Bounds on the charge gap of [14]annulene in the Hubbard model

The molecule is C₁₄H₁₄, with the SMILES C1=CC=CC=CC=CC=CC=CC=C1. Its 14 carbons, numbered in that order, have one π orbital each, and the 14 bonds are 1–2–…–14 and 1–14. The Hamiltonian is H = −t Σ hᵢⱼ + U Σ nᵢ↑nᵢ↓, where hᵢⱼ = Σσ (c†ᵢσ cⱼσ + h.c.) hops along a bond. Here t = 1 and U = 2, so energies are in units of t.

E(N) is the lowest energy of this finite lattice model with N π electrons and any spin. We bound Δ = E(15) + E(13) − 2E(14), the model's ionization energy less its electron affinity.

Bounds are rounded outwards (lower ones down, upper ones up). Differences and percentages come from the printed numbers.

The Hückel levels are ±2, ±1.802 (twice), ±1.247 (twice) and ±0.445 (twice), so 14 free electrons close a shell below a gap of 0.890. The graph is bipartite, so particle–hole symmetry gives E(15) = E(13) + 2.

energy | N = 13 | N = 14 | N = 15 | second difference
free electrons | −17.531 | −17.976 | −17.531 | 0.890
least interaction energy | 0 | 0 | 2 | 2
best determinant found (upper bounds) | −11.570 | −10.999 | −9.570 | 0.858
matrix-product state (upper bounds) | −12.471 | −11.952 | −10.471 | 0.962

To prove Δ > 0, lower bounds on E(13) and E(15) must add up to more than 2×(−11.952) = −23.904. For each N we minimize ⟨H⟩ over moments for which ⟨A†B⟩ is a positive semidefinite matrix and ⟨A†(Σnᵢ − N)⟩ = 0, averaging over the 28 permutations of the atoms that preserve H, and verify the dual solution in interval arithmetic. For N = 13 and 15 every multiplet has a member with total Sᶻ = ½, so that is fixed too. Rung 0 draws A and B from 1, cᵢσ, nᵢ, nᵢ↑nᵢ↓, cᵢ↑cᵢ↓ and the spins Sᵢ, and each later rung adds a family, all together with adjoints, spin-rotated images and i ↔ j.

rung | added | most moments | seconds | E(13) ≥ | E(14) ≥ | E(15) ≥ | Δ ≥ | Δ ≤
0 | – | 73 | 0.5 | −17.531 | −17.976 | −15.531 | −9.158 | 13.010
1 | nᵢ↓cᵢ↑ on the 14 atoms | 101 | 0.5 | −13.331 | −12.655 | −11.331 | −0.758 | 2.368
2 | Sᶻᵢcⱼ↑ + S⁻ᵢcⱼ↓ on the 14 bonds | 190 | 1.1 | −12.969 | −12.315 | −10.969 | −0.034 | 1.688
3 | Sᶻᵢcₖ↑ + S⁻ᵢcₖ↓ on the 14 pairs i, k two bonds apart | 331 | 3.2 | −12.863 | −12.227 | −10.863 | 0.178 | 1.512
4 | c†ⱼ↓cᵢ↑cᵢ↓ on the 14 bonds | 507 | 6.7 | −12.848 | −12.215 | −10.848 | 0.208 | 1.488
5 | nᵢcⱼ↑ on the 14 bonds | 725 | 15 | −12.766 | −12.126 | −10.766 | 0.372 | 1.310
6 | c†ᵢσ cⱼσ′ and cᵢσ cⱼσ′ on the 14 bonds | 856 | 20 | −12.766 | −12.125 | −10.766 | 0.372 | 1.308

Rung 3 is the first to prove Δ > 0. By the last, 14 electrons are favoured over both 13 and 15 for every chemical potential between −11.952 + 12.766 = 0.814 and −10.766 + 11.952 = 1.186. The last brackets on the three energies are 0.295, 0.173 and 0.295 wide, which makes that on Δ 0.936 wide, or 97% of the trial states' |Δ|.

Rung 6 gives these bounds when it is told less about the sector.

rung 6 with | E(13) ≥ | E(14) ≥ | E(15) ≥ | Δ ≥ | Δ ≤
no condition on Sᶻ | −12.834 | −12.125 | −10.834 | 0.236 | 1.308
only ⟨Σnᵢ⟩ = N | −12.834 | −12.125 | −10.834 | 0.236 | 1.308

These are some of the last rung's uncertified moments, with the symmetry-averaged trial states' in brackets.

moment | N = 13 | N = 14 | N = 15
⟨n₁⟩ | 0.929 (0.929) | 1.000 (1.000) | 1.071 (1.071)
Σ⟨nᵢ↑nᵢ↓⟩ | 1.879 (2.056) | 2.336 (2.491) | 2.879 (3.056)

For other values of U rung 6 gives:

U | E(13) | E(14) | E(15) | Δ ≥ | trial Δ | Δ ≤
1 | [−14.878, −14.756] | [−14.757, −14.703] | [−13.878, −13.757] | 0.650 | 0.893 | 1.001
4 | [−9.796, −9.227] | [−8.458, −8.083] | [−5.796, −5.228] | 0.574 | 1.711 | 2.461
8 | [−6.803, −6.158] | [−4.926, −4.612] | [1.197, 1.842] | 3.618 | 4.908 | 5.536
16 | [−4.591, −4.168] | [−2.584, −2.404] | [11.409, 11.832] | 11.626 | 12.472 | 12.832